Bazley against Temple for (K⁻, K⁻, ¹²C)

With rounded mass ratios and Coulomb forces alone, (K⁻, K⁻, ¹²C) has masses 1, 1 and 23 and charges −1, −1 and 6. In the 3D continuum (ħ = 1),
H = p₁²/2 + p₂²/2 + p₃²/46 + 1/r₁₂ − 6/r₁₃ − 6/r₂₃.
E is the bottom of the spectrum at zero total momentum, with no exchange symmetry imposed.

Final and intermediate bounds are rounded outwards (lower ones down, upper ones up). Gaps come from the printed bounds.

1. Bazley's projection. Dropping p₃²/46 leaves the masses 1 and 1 around a fixed centre. Without 1/r₁₂ the ground state is exp(−6r₁₃ − 6r₂₃), at −18 − 18 = −36, and the next level is 27/2 higher. That alone gives E ≥ −36. The bare ground state has ⟨r₁₂⟩ = 35/(16·6) = 35/96, so by Cauchy–Schwarz 1/r₁₂ is at least 1/(35/96) times its projector. That lifts this one state and leaves the next level where it is.
E ≥ −36 + min(1/(35/96), 27/2) = −1164/35 ≥ −33.258. It also shows that H's second level is at least −22.5.

2. Unscreened exponents. For ψ = exp(−5.75r₁₃ − 5.75r₂₃),
Hψ/ψ = −34.5 + 1/r₁₂ − 1.4375·cos θ, with θ the angle at 3.
1/r₁₃ has mean and standard deviation 5.75, and 1/r₂₃ has 5.75; cos θ has mean 0 and variance 1/3. These are independent.
⟨1/r₁₂⟩ = 5·5.75/8 = 3.59375
⟨1/r₁₂²⟩ = 2·5.75²/3 ≈ 22.041667, so Var(1/r₁₂) ≈ 9.12663
⟨1/(r₁₂r₁₃)⟩ = ⟨1/(r₁₂r₂₃)⟩ = 3·5.75²/4 = 24.796875, so each covariance is about 4.13281
⟨cos θ/r₁₂⟩ = 5.75/8 = 0.71875
H's mean is −34.5 + 3.59375, between −30.907 and −30.906, so E ≤ −30.906. Its variance, about 1.4375²/3 + 9.12663 − 2.875·0.71875, is at most 7.750.
Temple's inequality, mean − variance/(second level − mean), gives E ≥ −30.907 − 7.750/(30.906 − 22.5) ≥ −31.829.

3. Screened exponents. For ψ = exp(−5.5r₁₃ − 5.5r₂₃),
Hψ/ψ = −726/23 − 6/(23r₁₃) − 6/(23r₂₃) + 1/r₁₂ − (121/92)·cos θ.
1/r₁₃ has mean and standard deviation 5.5, and 1/r₂₃ has 5.5.
⟨1/r₁₂⟩ = 5·5.5/8 = 3.4375
⟨1/r₁₂²⟩ = 2·5.5²/3 ≈ 20.1667, so Var(1/r₁₂) ≈ 8.3503
⟨1/(r₁₂r₁₃)⟩ = ⟨1/(r₁₂r₂₃)⟩ = 3·5.5²/4 = 22.6875, so each covariance is about 3.7813
⟨cos θ/r₁₂⟩ = 5.5/8 = 0.6875
H's mean is −726/23 − (6/23)·5.5 − (6/23)·5.5 + 3.4375, between −30.998 and −30.997, so E ≤ −30.997. Its variance, about ((6/23)·5.5)² + ((6/23)·5.5)² + (121/92)²/3 + 8.3503 − (12/23)·3.7813 − (12/23)·3.7813 − (121/46)·0.6875, is at most 7.290.
Temple's inequality gives E ≥ −30.998 − 7.290/(30.997 − 22.5) ≥ −31.856.

4. Retuned exponents, aimed at Temple's bound. For ψ = exp(−5.64r₁₃ − 5.64r₂₃),
Hψ/ψ = −477144/14375 − 66/(575r₁₃) − 66/(575r₂₃) + 1/r₁₂ − (19881/14375)·cos θ.
1/r₁₃ has mean and standard deviation 5.64, and 1/r₂₃ has 5.64.
⟨1/r₁₂⟩ = 5·5.64/8 = 3.525
⟨1/r₁₂²⟩ = 2·5.64²/3 = 21.2064, so Var(1/r₁₂) ≈ 8.7808
⟨1/(r₁₂r₁₃)⟩ = ⟨1/(r₁₂r₂₃)⟩ = 3·5.64²/4 = 23.8572, so each covariance is about 3.9762
⟨cos θ/r₁₂⟩ = 5.64/8 = 0.705
H's mean is −477144/14375 − (66/575)·5.64 − (66/575)·5.64 + 3.525, between −30.963 and −30.962, so E ≤ −30.962. Its variance, about ((66/575)·5.64)² + ((66/575)·5.64)² + (19881/14375)²/3 + 8.7808 − (132/575)·3.9762 − (132/575)·3.9762 − (39762/14375)·0.705, is at most 6.481.
Temple's inequality gives E ≥ −30.963 − 6.481/(30.962 − 22.5) ≥ −31.729.

Result: −31.729 ≤ E ≤ −30.997. Relative to the trial state's total binding, 30.997, the gaps are 16.1% (no repulsion), 7.3% (Bazley), 2.7% (Temple, unscreened exponents), 2.8% (Temple, screened exponents) and 2.4% (Temple, retuned exponents). A large basis gives −31.039 (uncertified), 0.69 above the lower bound and 0.042 below the upper. By Eckart's inequality, the ground state's weight in exp(−5.5r₁₃ − 5.5r₂₃) is at least (30.997 − 22.5)/(31.729 − 22.5) ≥ 0.920.

Second case. With rounded mass ratios and Coulomb forces alone, (p̄, p̄, ¹²C) has masses 1, 1 and 12 and charges −1, −1 and 6. In the 3D continuum (ħ = 1),
H = p₁²/2 + p₂²/2 + p₃²/24 + 1/r₁₂ − 6/r₁₃ − 6/r₂₃.

1. Bazley's projection. Dropping p₃²/24 leaves the masses 1 and 1 around a fixed centre. Without 1/r₁₂ the ground state is exp(−6r₁₃ − 6r₂₃), at −18 − 18 = −36, and the next level is 27/2 higher. That alone gives E ≥ −36. The bare ground state has ⟨r₁₂⟩ = 35/(16·6) = 35/96, so by Cauchy–Schwarz 1/r₁₂ is at least 1/(35/96) times its projector.
E ≥ −36 + min(1/(35/96), 27/2) = −1164/35 ≥ −33.258. It also shows that H's second level is at least −22.5.

2. Unscreened exponents. For ψ = exp(−5.54r₁₃ − 5.54r₂₃),
Hψ/ψ = −997477/30000 + 1/(600r₁₃) + 1/(600r₂₃) + 1/r₁₂ − (76729/30000)·cos θ, with θ the angle at 3.
1/r₁₃ has mean and standard deviation 5.54, and 1/r₂₃ has 5.54; cos θ has mean 0 and variance 1/3. These are independent.
⟨1/r₁₂⟩ = 5·5.54/8 = 3.4625
⟨1/r₁₂²⟩ = 2·5.54²/3 ≈ 20.4611, so Var(1/r₁₂) ≈ 8.4722
⟨1/(r₁₂r₁₃)⟩ = ⟨1/(r₁₂r₂₃)⟩ = 3·5.54²/4 = 23.0187, so each covariance is about 3.8365
⟨cos θ/r₁₂⟩ = 5.54/8 = 0.6925
H's mean is −997477/30000 + (1/600)·5.54 + (1/600)·5.54 + 3.4625, between −29.769 and −29.768, so E ≤ −29.768. Its variance, about ((1/600)·5.54)² + ((1/600)·5.54)² + (76729/30000)²/3 + 8.4722 + (1/300)·3.8365 + (1/300)·3.8365 − (76729/15000)·0.6925, is at most 7.137.
Temple's inequality, mean − variance/(second level − mean), gives E ≥ −29.769 − 7.137/(29.768 − 22.5) ≥ −30.751.

3. Screened exponents. For ψ = exp(−5.2r₁₃ − 5.2r₂₃),
Hψ/ψ = −2197/75 − 11/(30r₁₃) − 11/(30r₂₃) + 1/r₁₂ − (169/75)·cos θ.
1/r₁₃ has mean and standard deviation 5.2, and 1/r₂₃ has 5.2.
⟨1/r₁₂⟩ = 5·5.2/8 = 3.25
⟨1/r₁₂²⟩ = 2·5.2²/3 ≈ 18.0267, so Var(1/r₁₂) ≈ 7.4642
⟨1/(r₁₂r₁₃)⟩ = ⟨1/(r₁₂r₂₃)⟩ = 3·5.2²/4 = 20.28, so each covariance is about 3.38
⟨cos θ/r₁₂⟩ = 5.2/8 = 0.65
H's mean is −2197/75 − (11/30)·5.2 − (11/30)·5.2 + 3.25, between −29.857 and −29.856, so E ≤ −29.856. Its variance, about ((11/30)·5.2)² + ((11/30)·5.2)² + (169/75)²/3 + 7.4642 − (11/15)·3.38 − (11/15)·3.38 − (338/75)·0.65, is at most 8.541.
Temple's inequality gives E ≥ −29.857 − 8.541/(29.856 − 22.5) ≥ −31.019.

4. Retuned exponents, aimed at Temple's bound. For ψ = exp(−5.4r₁₃ − 5.4r₂₃),
Hψ/ψ = −31.59 − 0.15/r₁₃ − 0.15/r₂₃ + 1/r₁₂ − 2.43·cos θ.
1/r₁₃ has mean and standard deviation 5.4, and 1/r₂₃ has 5.4.
⟨1/r₁₂⟩ = 5·5.4/8 = 3.375
⟨1/r₁₂²⟩ = 2·5.4²/3 = 19.44, so Var(1/r₁₂) ≈ 8.0494
⟨1/(r₁₂r₁₃)⟩ = ⟨1/(r₁₂r₂₃)⟩ = 3·5.4²/4 = 21.87, so each covariance is about 3.645
⟨cos θ/r₁₂⟩ = 5.4/8 = 0.675
H's mean is −31.59 − 0.15·5.4 − 0.15·5.4 + 3.375, or −29.835, so E ≤ −29.835. Its variance, about (0.15·5.4)² + (0.15·5.4)² + 2.43²/3 + 8.0494 − 0.3·3.645 − 0.3·3.645 − 4.86·0.675, is at most 5.863.
Temple's inequality gives E ≥ −29.835 − 5.863/(29.835 − 22.5) ≥ −30.635.

Result: −30.635 ≤ E ≤ −29.856. Relative to the trial state's total binding, 29.856, the gaps are 20.6% (no repulsion), 11.4% (Bazley), 3.0% (Temple, unscreened exponents), 3.9% (Temple, screened exponents) and 2.6% (Temple, retuned exponents). A large basis gives −29.898 (uncertified). By Eckart's inequality, the ground state's weight in exp(−5.2r₁₃ − 5.2r₂₃) is at least (29.856 − 22.5)/(30.635 − 22.5) ≥ 0.904.

Third case. In the 3D continuum (ħ = 1), three particles with masses 1, 1 and 5 and charges −1, −1 and 6 have
H = p₁²/2 + p₂²/2 + p₃²/10 + 1/r₁₂ − 6/r₁₃ − 6/r₂₃.

1. Bazley's projection. Dropping p₃²/10 leaves the masses 1 and 1 around a fixed centre. Without 1/r₁₂ the ground state is exp(−6r₁₃ − 6r₂₃), at −18 − 18 = −36, and the next level is 27/2 higher. That alone gives E ≥ −36. The bare ground state has ⟨r₁₂⟩ = 35/(16·6) = 35/96, so by Cauchy–Schwarz 1/r₁₂ is at least 1/(35/96) times its projector.
E ≥ −36 + min(1/(35/96), 27/2) = −1164/35 ≥ −33.258. It also shows that H's second level is at least −22.5.

2. Unscreened exponents. For ψ = exp(−5r₁₃ − 5r₂₃),
Hψ/ψ = −30 + 1/r₁₂ − 5·cos θ, with θ the angle at 3.
1/r₁₃ has mean and standard deviation 5, and 1/r₂₃ has 5; cos θ has mean 0 and variance 1/3. These are independent.
⟨1/r₁₂⟩ = 5·5/8 = 3.125
⟨1/r₁₂²⟩ = 2·5²/3 ≈ 16.66667, so Var(1/r₁₂) ≈ 6.9010
⟨1/(r₁₂r₁₃)⟩ = ⟨1/(r₁₂r₂₃)⟩ = 3·5²/4 = 18.75, so each covariance is about 3.125
⟨cos θ/r₁₂⟩ = 5/8 = 0.625
H's mean is −30 + 3.125, or −26.875, so E ≤ −26.875. Its variance, about 5²/3 + 6.9010 − 10·0.625, is at most 8.985.
Temple's inequality, mean − variance/(second level − mean), gives E ≥ −26.875 − 8.985/(26.875 − 22.5) ≥ −28.929.

3. Screened exponents. For ψ = exp(−4.7r₁₃ − 4.7r₂₃),
Hψ/ψ = −26.508 − 0.36/r₁₃ − 0.36/r₂₃ + 1/r₁₂ − 4.418·cos θ.
1/r₁₃ has mean and standard deviation 4.7, and 1/r₂₃ has 4.7.
⟨1/r₁₂⟩ = 5·4.7/8 = 2.9375
⟨1/r₁₂²⟩ = 2·4.7²/3 ≈ 14.7267, so Var(1/r₁₂) ≈ 6.0978
⟨1/(r₁₂r₁₃)⟩ = ⟨1/(r₁₂r₂₃)⟩ = 3·4.7²/4 = 16.5675, so each covariance is about 2.7613
⟨cos θ/r₁₂⟩ = 4.7/8 = 0.5875
H's mean is −26.508 − 0.36·4.7 − 0.36·4.7 + 2.9375, between −26.955 and −26.954, so E ≤ −26.954. Its variance, about (0.36·4.7)² + (0.36·4.7)² + 4.418²/3 + 6.0978 − 0.72·2.7613 − 0.72·2.7613 − 8.836·0.5875, is at most 9.163.
Temple's inequality gives E ≥ −26.955 − 9.163/(26.954 − 22.5) ≥ −29.013.

4. Retuned exponents, aimed at Temple's bound. For ψ = exp(−4.87r₁₃ − 4.87r₂₃),
Hψ/ψ = −28.46028 − 0.156/r₁₃ − 0.156/r₂₃ + 1/r₁₂ − 4.74338·cos θ.
1/r₁₃ has mean and standard deviation 4.87, and 1/r₂₃ has 4.87.
⟨1/r₁₂⟩ = 5·4.87/8 = 3.04375
⟨1/r₁₂²⟩ = 2·4.87²/3 ≈ 15.8113, so Var(1/r₁₂) ≈ 6.5469
⟨1/(r₁₂r₁₃)⟩ = ⟨1/(r₁₂r₂₃)⟩ = 3·4.87²/4 ≈ 17.7877, so each covariance is about 2.9646
⟨cos θ/r₁₂⟩ = 4.87/8 = 0.60875
H's mean is −28.46028 − 0.156·4.87 − 0.156·4.87 + 3.04375, between −26.936 and −26.935, so E ≤ −26.935. Its variance, about (0.156·4.87)² + (0.156·4.87)² + 4.74338²/3 + 6.5469 − 0.312·2.9646 − 0.312·2.9646 − 9.48676·0.60875, is at most 7.577.
Temple's inequality gives E ≥ −26.936 − 7.577/(26.935 − 22.5) ≥ −28.645.

Result: −28.645 ≤ E ≤ −26.954. Relative to the trial state's total binding, 26.954, the gaps are 33.6% (no repulsion), 23.4% (Bazley), 7.3% (Temple, unscreened exponents), 7.6% (Temple, screened exponents) and 6.3% (Temple, retuned exponents). A large basis gives −27.052 (uncertified). By Eckart's inequality, the ground state's weight in exp(−4.7r₁₃ − 4.7r₂₃) is at least (26.954 − 22.5)/(28.645 − 22.5) ≥ 0.72.